A one-dimensional cluster ABC with contact forces

The real line holds one particle A of mass 5, one particle B of mass 2 and one particle C of mass 1. H = Σpᵢ²/2mᵢ + Σgᵢⱼδ(xᵢ − xⱼ) over three pairs (ħ = 1), where g(AB) = −1, g(AC) = −4 and g(BC) = 1. Is ABC stable, and where is the bottom E of its spectrum?

Decimal bounds, including those on the margin of stability, are rounded outwards (lower ones down, upper ones up). Percentages come from the printed bounds.

A pair of reduced mass μ has the cusp exp(−κ|x|), with κ = −μg: κ(AB) = 1 × 10/7 = 10/7, κ(AC) = 4 × 5/6 = 10/3 and κ(BC) = −1 × 2/3 = −2/3. So AB is bound at −½ × 10/7 × 1 = −5/7 and AC is bound at −½ × 10/3 × 4 = −20/3.

Hall–Post: the internal kinetic energy is the sum of the pairs' relative ones with weights (mᵢ + mⱼ)/8, and each weight divides that pair's energy. Dropping the BC repulsion leaves E ≥ −(5/7)/(7/8) − (20/3)/(3/4) = −4280/441 ≥ −9.7053.

Barta: E is at least the least Hψ/ψ of any positive ψ. The product ψ of the three cusps cancels every δ, and decays in each gap at the rate a = Σκ of the pairs spanning it. With vᵢ = −∂ᵢ ln ψ/mᵢ, the three orderings up to reflection have
ordering | a | v | Hψ/ψ = −Σ½mv² | probability
ABC | 100/21, 8/3 | −20/21, 22/21, 8/3 | −1000/441 − 484/441 − 32/9 = −436/63 | 4/43
ACB | 100/21, 16/21 | −20/21, 4, 8/21 | −1000/441 − 8 − 64/441 = −656/63 | 14/43
BAC | 16/21, 8/3 | −8/21, −8/21, 8/3 | −64/441 − 160/441 − 32/9 = −256/63 | 25/43
The least value, in ACB, proves E ≥ −656/63 ≥ −10.4127. The probabilities go as 1/Πa, and averaging gives E ≤ −5776/903 ≤ −6.3964.

The v need not be a gradient. Squaring ∂ᵢ + mᵢvᵢ proves E ≥ −max Σ½mv² whenever the separation speeds of two neighbours, before and after their exchange, add up to at least −2g: 2 for AB, 8 for AC and −2 for BC. The optimum rounds to this, with v reversed and negated in mirror images.
ordering | v | Σ½mv²
ABC | −0.98, 1.25, 2.37 | 6.77195
ACB | −0.73, 3.29, 0.17 | 6.7732
BAC | −0.32, −0.55, 3.43 | 6.7411
In BAC, for instance, BA has −0.23 + 2.23 = 2 with ABC and AC has 3.98 + 4.02 = 8 with BCA. Hence E ≥ −6.7732.

For an upper bound, let the rate in a gap depend freely on the two groups that it separates: a = 3.4 for A–BC, 0.054 for B–AC and 3.3 for C–AB.
ordering | probability | v | Σ½mv² | contacts Σga
ABC | 0.0080 | −0.68, 0.05, 3.3 | 6.604 | −3.4 + 3.3 = −0.1
ACB | 0.4886 | −0.68, 3.346, 0.027 | 6.755 | −13.6 + 0.054 = −13.546
BAC | 0.5034 | −0.027, −0.6492, 3.3 | 6.499 | −0.054 − 13.2 = −13.254
The unrounded entries give E ≤ −6.6665, and sums of 3, 8 and 24 such functions give −6.6784, −6.6993 and −6.7006 (0.39 s).

Against E ≤ −6.7006, relative gaps are 45% for Hall–Post, 55% for Barta and 0.85% for the unrounded v, whose bound is −6.7577 (7 ms). Dropping the BC repulsion lowers that to −7.413. Uncertified, the optimum's multipliers (and the trial state) give probability 0.481 (0.500) to BAC, 0.454 (0.451) to ACB and 0.065 (0.049) to ABC, while ⟨δ⟩ is 0.63 (0.42) for AB, 3.30 (3.32) for AC and 0.31 (0.28) for BC.

Thresholds are −20/3 for B + AC, −5/7 for C + AB and 0 for A + BC. So ABC is stable, by at least 0.0339 and at most 0.0911, against B + AC.